Is there a complete gap above band 1 of a rectangular lattice with plane group pm?

An atom in the infinite continuum has H = −∇² + V with

V = 0.6 cos y + sin y + 0.8 cos x cos y.

The coordinates are the phases bᵢ·r of the cell's reciprocal basis, so ∇² = ∂x² + 0.5∂y², with energies in units of ħ²b₁²/2m. Reciprocal vectors G = (h, j) have integer entries, and |G|² = h² + 0.5j². Bound Δ = min E₂(k) − max E₁(k), over the whole Brillouin zone of the primitive cell.

Bounds are rounded outwards (lower ones down, upper ones up), and squared distances are rounded up. Percentages and bounds on Δ come from the printed numbers, unless marked “before rounding” or “by slope”.

Term by term V ≥ −(0.6×1 + 1×1 + 0.8×1) = −2.4, and subdividing the cell proves V ≥ v = −1.73. Treated as separate oscillators (uncertified), the wells give Δ ≈ 0.26.

well at (in units of π) | per primitive cell | V | curvatures κ | quanta √(2κ) | lowest level
(0, 1.20) | 1 | −1.72 | 0.651, 0.860 | 1.14, 1.31 | −0.50
(1, 1.56) | 1 | −1.02 | 0.157, 0.510 | 0.560, 1.01 | −0.24

Symmetry and time reversal leave 1/4 of the zone, a quadrilateral with corners Γ = (0, 0), Y = (0, 1/2), X = (1/2, 0) and S = (1/2, 1/2), where |k|² ≤ 3/8. Plane waves up to a cutoff give upper bounds. On the rest H(k) ≥ d(G) = (|G| − |k|max)² − 1.73. If every d exceeds 0.1, subtracting Σ V|G⟩⟨G|V/(d − 0.1) over them (Schur) gives a lower matrix, whose levels below 0.1 are lower bounds at every k. Where a coarse search puts the edges, the two matrices give:

G² up to | waves | least d | E₁ at S | E₂ at X
2 | 11 | (√3 − 0.612)² − 1.73 ≈ −0.5 | ≤ −0.556, no lower bound | ≤ −0.288, no lower bound
5.5 | 27 | (√6 − 0.612)² − 1.73 ≈ 1.6 | [−0.640, −0.628] | [−0.3269, −0.3179]
11 | 51 | (√12 − 0.612)² − 1.73 ≈ 6.4 | [−0.632530, −0.632500] | [−0.320968, −0.320959]

With 51 waves, the symmetry points and corners show that Δ ≤ −0.32 + 0.633 = 0.313:

k | levels for V = 0 | E₁ | E₂
Γ | 0, 1/2 (×2) | [−0.752, −0.751] | [0.031, 0.032]
Y | 1/8 (×2) | [−0.750, −0.749] | [0.016, 0.017]
X | 1/4 (×2) | [−0.634, −0.633] | [−0.321, −0.320]
S | 3/8 (×4) | [−0.633, −0.632] | [−0.319, −0.318]

In between, use that H(k) − |k|² is affine in k. Cut the domain into six cells and freeze the lowest state of each centre. Its energy is at least E₁ and convex in k, so the corners prove E₁ ≤ −0.579:

corners | top Ritz value there
Γ, Y, (1/4, 1/4) | −0.718, −0.716, −0.695
Γ, (1/4, 0), (1/4, 1/4) | −0.740, −0.698, −0.688
(1/4, 0), X, (1/4, 1/4) | −0.695, −0.580, −0.684
(1/4, 1/4), Y, (1/4, 1/2) | −0.687, −0.738, −0.697
(1/4, 1/4), (1/4, 1/2), S | −0.684, −0.694, −0.579
(1/4, 1/4), X, S | −0.664, −0.584, −0.583

For E₂, cut the domain afresh, and in each cell add to the lower matrix a large multiple of the projector on the centre's lowest state. That has rank one, so the least eigenvalue μ is still at most E₂. For any point c, μ − |k − c|² is concave in k, so its least value at the corners bounds the whole cell. With rounded entries this gives E₂ ≥ −0.369:

corners | μ there | c | squared distance to c | least difference
Γ, Y, (1/4, 1/4) | 0.014, −0.003, −0.158 | (1/4, 1/4) | 0.094, 0.094, 0 | −0.158
Γ, (1/4, 0), (1/4, 1/4) | 0.029, −0.156, −0.157 | (0.25, 0.13) | 0.071, 0.009, 0.008 | −0.165
(1/4, 0), X, (1/4, 1/4) | −0.159, −0.367, −0.160 | X | 0.063, 0, 0.094 | −0.367
(1/4, 1/4), Y, (1/4, 1/2) | −0.157, 0.014, −0.156 | (0.25, 0.37) | 0.008, 0.071, 0.009 | −0.165
(1/4, 1/4), (1/4, 1/2), S | −0.160, −0.159, −0.364 | S | 0.094, 0.063, 0 | −0.364
(1/4, 1/4), X, S | −0.187, −0.338, −0.335 | (0.5, 0.24) | 0.063, 0.029, 0.034 | −0.369

Conversely, E₁ ≥ −0.632530 at S and E₂ ≤ −0.320959 at X, so Δ ≤ 0.311571. The slack is the distance to that, as a share of its size. Now bisect the worst cell repeatedly, each half keeping its parent's bound if that is better. Here the corner values and distances aren't rounded. For comparison, the last column uses only that √(E + 1.73) has slope at most 1 in k, with at least as many cells.

cells | max E₁ ≤ | min E₂ ≥ | Δ ≥ | slack | time | Δ ≥, by slope
2 + 2 | −0.520 | −0.405 | 0.115 | 63% | 14 ms | −1.152
6 + 6 | −0.579 | −0.368 | 0.211 | 32% | 57 ms | −0.526
24 + 24 | −0.622 | −0.329 | 0.293 | 6.0% | 0.3 s | −0.055
100 + 100 | −0.63200 | −0.32106 | 0.31094 | 0.20% | 1.1 s | 0.164
400 + 400 | −0.632500 | −0.320968 | 0.311532 | 0.013% | 3.8 s | 0.259

So 0.311532 ≤ Δ ≤ 0.311571, and the gap is complete. Before rounding, the cutoff's uncertainty in the two levels behind the upper bound makes up nearly all of this interval. Discarding the cells whose bounds rule them out puts the minimum within 0.029 of X, up to symmetry. The oscillator estimate is about 0.83 times the gap.

The same proof at other depths gives:

V scaled by | max E₁ | min E₂ | Δ
0.25 | [0.170, 0.171] | [0.189, 0.190] | [0.018, 0.020]
0.5 | [−0.076, −0.074] | [0.048, 0.049] | [0.122, 0.125]
0.75 | [−0.346, −0.344] | [−0.128, −0.127] | [0.216, 0.219]
1 | [−0.632530, −0.632500] | [−0.320968, −0.320959] | [0.311532, 0.311571]